Exactly solvable pieces for the SU(4) Heisenberg model on a modulated face-centred cubic lattice, J = (2/3, 3/4, 1, 3/4)

SU(4) spins, each with four colours, sit on an infinite face-centred cubic lattice with a periodic pattern of couplings. Its 3D cell has four sites (A, B1 to B3), and B1(−1,0,1) is B1 shifted by (−1,0,1) cells. Each cell's 24 bonds form four symmetry classes:
class 1, J₁ = 2/3: A–B1, A–B1(−1,0,1), A–B2(−1,0,0), A–B2(0,−1,0), A–B3, A–B3(0,−1,1) (making sheets)
class 2, J₂ = 3/4: B1–B2(0,−1,0), B1–B2(0,0,−1), B1–B3, B1–B3(1,−1,0), B2–B3(1,0,0), B2–B3(0,0,1) (making sheets)
class 3, J₃ = 1: A–B1(−1,0,0), A–B1(0,0,1), A–B2, A–B2(−1,−1,0), A–B3(0,−1,0), A–B3(0,0,1) (making separate nets)
class 4, J₄ = 3/4: B1–B2, B1–B2(0,−1,−1), B1–B3(1,0,0), B1–B3(0,−1,0), B2–B3, B2–B3(1,0,1) (making a connected net)
H = Σ J Pᵢⱼ counts each bond once, and Pᵢⱼ swaps two sites' colours. Bound the ground-state energy per site, e.

Decimal bounds are rounded outwards (lower ones down, upper ones up). Gaps and percentages come from the printed numbers.

Let pₖ be the mean of ⟨P⟩ over class k. The classes have 3/2, 3/2, 3/2 and 3/2 bonds per site, so e = p₁ + (9/8)p₂ + (3/2)p₃ + (9/8)p₄. An operator inequality on a small piece, averaged over its symmetry copies, constrains p₁, p₂, p₃ and p₄ in any state. Minimizing e under such constraints gives a lower bound. A piece's sites are numbered as listed. The sum C of all swaps within a set equals Σ (column − row) over the boxes of its Young diagram, which has at most four rows, and subsets' diagrams combine by the Littlewood–Richardson rule. Diagrams are given by row lengths, in the order of the C terms.

Single bonds allow −1 ≤ p₁, p₂, p₃, p₄ ≤ 1, so e ≥ −19/4, with the optimum p = (−1, −1, −1, −1).

Stars.
(a) On the ten-arm star {B1, B2, B3, A(1,0,0), A(0,0,−1), B2(0,−1,0), B2(0,0,−1), B3(1,0,0), B3(0,−1,0), B2(0,−1,−1), B3(1,−1,0)}, P₁₂+P₁₃+P₁₄+P₁₅+P₁₆+P₁₇+P₁₈+P₁₉+P₁,₁₀+P₁,₁₁ = C(1…11) − C(2…11) has minimum −3, at [4,3,3,1] [4,3,3] (C = 0, 3), [4,4,2,1] [4,4,2] (C = 2, 5), [5,3,2,1] [5,3,2] (C = 4, 7) and others, and next −2. Its bonds 1–3, 1–6, 1–7, 1–11 (class 2), 1–4, 1–5 (class 3) and 1–2, 1–8, 1–9, 1–10 (class 4) give 4p₂ + 2p₃ + 4p₄ ≥ −3, which the last optimum's −10 violates.
(b) On the twelve-arm star {A, B1, B2, B3, B1(−1,0,0), B1(0,0,1), B2(−1,0,0), B2(0,−1,0), B3(0,−1,0), B3(0,0,1), B1(−1,0,1), B2(−1,−1,0), B3(0,−1,1)}, P₁₂+P₁₃+P₁₄+P₁₅+P₁₆+P₁₇+P₁₈+P₁₉+P₁,₁₀+P₁,₁₁+P₁,₁₂+P₁,₁₃ = C(1…13) − C(2…13) has minimum −3, at [4³,1] [4³] (C = 3, 6), [5,4,3,1] [5,4,3] (C = 6, 9), [5,5,2,1] [5,5,2] (C = 9, 12) and others, and next −2. Its six class-1 and six class-3 bonds give 6p₁ + 6p₃ ≥ −3, which the last optimum's −12 violates.
(c) The twelve-arm star {B1, A, B2, B3, A(1,0,0), A(0,0,−1), B2(0,−1,0), B2(0,0,−1), B3(1,0,0), B3(0,−1,0), A(1,0,−1), B2(0,−1,−1), B3(1,−1,0)} has the levels of (b). Its two class-1, four class-2, two class-3 and four class-4 bonds give 2p₁ + 4p₂ + 2p₃ + 4p₄ ≥ −3, which the last optimum's −12 violates.
By (a), (b) and (c), e = (1/4)(4p₂ + 2p₃ + 4p₄) + (5/32)(6p₁ + 6p₃) + (1/32)(2p₁ + 4p₂ + 2p₃ + 4p₄) ≥ −3/4 − 15/32 − 3/32 = −21/16, now at p = (0, −1/2, −1/2, 0).

Simplices gain nothing, as p = (0, −1/2, −1/2, 0) still satisfies all 7 inequalities kept for these pieces, which aren't listed here.

Complete multipartite pieces.
(d) On the complete bipartite graph of 2 + 3 sites {B1, B3, B2, A(0,0,−1), B2(0,0,−1)}, P₁₃+P₁₄+P₁₅+P₂₃+P₂₄+P₂₅ = C(1…5) − C(3…5) − C(1,2) has minimum −4, at [2,1³] [2,1] [1,1] (C = −5, 0, −1), and next −3, for example at [2,1³] [1³] [2] (C = −5, −3, 1). Its bonds 1–5, 2–5 (class 2), 1–4, 2–4 (class 3) and 1–3, 2–3 (class 4) give 2p₂ + 2p₃ + 2p₄ ≥ −4, which the last optimum's −2 satisfies.
They gain nothing, as p = (0, −1/2, −1/2, 0) still satisfies all 18 inequalities kept for these pieces. The others aren't listed here.

Pieces with weighted inner bonds gain nothing, as p = (0, −1/2, −1/2, 0) still satisfies all 534 inequalities kept for these pieces, which aren't listed here.

Trial states give upper bounds.
A group of n sites, antisymmetrized in n colours, has P = −1 inside. Between groups of n and m sites with s colours in common, ⟨P⟩ = s/(nm).
Colour {A, B2, B3(0,0,1)} with 1,2,3 and {B1} with 4, and repeat in every cell. Then p₁ = (2 × 0 + 4 × 1/3)/6 = 2/9, p₂ = (−1 + 4 × 0 + 1/3)/6 = −1/9, p₃ = (2 × (−1) + 2 × 0 + 2 × 1/3)/6 = −2/9 and p₄ = (4 × 0 + 2 × 1/3)/6 = 1/9, so e ≤ −1/9 < −0.1111.
Colour {A, B2, B1(0,0,1), B3(0,0,1)} with 1,2,3,4, and repeat in every cell. Then p₁ = 1/4, p₂ = (3 × (−1) + 3 × 1/4)/6 = −3/8, p₃ = (3 × (−1) + 3 × 1/4)/6 = −3/8 and p₄ = 1/4, so e ≤ −29/64 < −0.4531.
Random colours have e = 19/16, and the second state gains 105/64 on that.

Each row keeps the pieces above it, except in the last column. Gaps run from the exact fractions above to the −29/64 of the second state, relative to that gain.
pieces added | inequalities kept for these pieces (the strongest for each left side) | e ≥ | gap | e ≥ from these and single bonds
single bonds | 8 | −4.7500 | 262% | −4.7500
stars | 50 | −1.3125 | 52% | −1.3125
simplices | 7 | −1.3125 | 52% | −4.7500
complete multipartite pieces | 18 | −1.3125 | 52% | −2.6250
pieces with weighted inner bonds | 534 | −1.3125 | 52% | −2.4700
The last column also rests on:
  2p₁ + 2p₂ + 2p₃ + 2p₄ ≥ −4, from equal weights on the complete bipartite graph of 2 + 4 sites {A, B1, B2, B3, B2(0,−1,0), B3(0,−1,0)}
  −3p₂ + 9p₃ ≥ −6, from weights 3 (1–2, 1–3, 1–4) and −1 (2–3, 2–4, 3–4) on the tetrahedron {A, B2, B1(0,0,1), B3(0,0,1)}
  4p₁ + 3p₂ + 4p₃ ≥ −7, from weights 2 (1–3, 1–4, 1–5, 2–3, 2–4, 2–5) and −1 (1–2) on the 5-site piece {B1, B3, A, A(0,0,−1), B2(0,0,−1)}
  8p₁ + 2p₂ + 8p₃ + 2p₄ ≥ −10, from weights 3 (3–5, 3–6, 4–5, 4–6) and 1 (1–3, 1–4, 1–5, 1–6, 2–3, 2–4, 2–5, 2–6) on the octahedron {B1, B1(1,0,0), A(1,0,0), A(1,0,−1), B3(1,0,0), B3(1,−1,0)}
  12p₂ + 12p₄ ≥ −10, from weights 2 (1–2, 1–3, 1–4, 1–5, 1–6, 1–7, 1–8, 1–9) and 1 (2–4, 2–5, 3–4, 3–5, 6–8, 6–9, 7–8, 7–9) on the 9-site piece {B1, B2, B2(0,0,−1), B3, B3(1,0,0), B2(0,−1,0), B2(0,−1,−1), B3(0,−1,0), B3(1,−1,0)}
  for complete multipartite pieces, e = (3/8)p₃ + (1/16)(2p₂ + 2p₃ + 2p₄) + (1/2)(2p₁ + 2p₂ + 2p₃ + 2p₄) ≥ −3/8 − 1/4 − 2 = −21/8
  for pieces with weighted inner bonds, e = (1/18)(−3p₂ + 9p₃) + (1/18)(4p₁ + 3p₂ + 4p₃) + (7/72)(8p₁ + 2p₂ + 8p₃ + 2p₄) + (67/864)(12p₂ + 12p₄) ≥ −1/3 − 7/18 − 35/36 − 335/432 = −1067/432
Of the inequalities kept in all rows together, 600 aren't printed above, as no bound in the table needs them.

So −1.3125 ≤ e ≤ −0.4531. The second state leaves slack 7/4 in (a), 9/4 in (b) and 9/4 in (c). Multiplied by 1/4, 5/32 and 1/32, that is 51%, 41% and 8% of the gap of 55/64. With e ≤ −29/64, single bonds and the lettered inequalities force p₃ ≤ 0.884.

With unweighted pieces alone, the bound depends on the number of colours as follows:
colours | inequalities that decide | e ≥
2 | 3p₂ ≥ 0 (triangle); p₂ + 2p₃ ≥ 0 (triangle); p₂ + 2p₄ ≥ 0 (triangle); p₁ + p₃ + p₄ ≥ 0 (triangle) | 0
3 | 4p₂ + 2p₃ + 4p₄ ≥ −2 (ten-arm star); 6p₁ + 6p₃ ≥ −2 (twelve-arm star); 2p₁ + 4p₂ + 2p₃ + 4p₄ ≥ −2 (twelve-arm star) | −7/8
4 | 4p₂ + 2p₃ + 4p₄ ≥ −3 (ten-arm star); 6p₁ + 6p₃ ≥ −3 (twelve-arm star); 2p₁ + 4p₂ + 2p₃ + 4p₄ ≥ −3 (twelve-arm star) | −21/16
5 | 4p₂ + 2p₃ + 4p₄ ≥ −4 (ten-arm star); 6p₁ + 6p₃ ≥ −4 (twelve-arm star); 2p₁ + 4p₂ + 2p₃ + 4p₄ ≥ −4 (twelve-arm star) | −7/4
6 | 4p₂ + 2p₃ + 4p₄ ≥ −5 (ten-arm star); 6p₁ + 6p₃ ≥ −5 (twelve-arm star); 2p₁ + 4p₂ + 2p₃ + 4p₄ ≥ −5 (twelve-arm star) | −35/16
8 | p₃ ≥ −1 (bond); 6p₁ + 6p₃ ≥ −7 (twelve-arm star); 2p₁ + 4p₂ + 2p₃ + 4p₄ ≥ −7 (twelve-arm star) | −143/48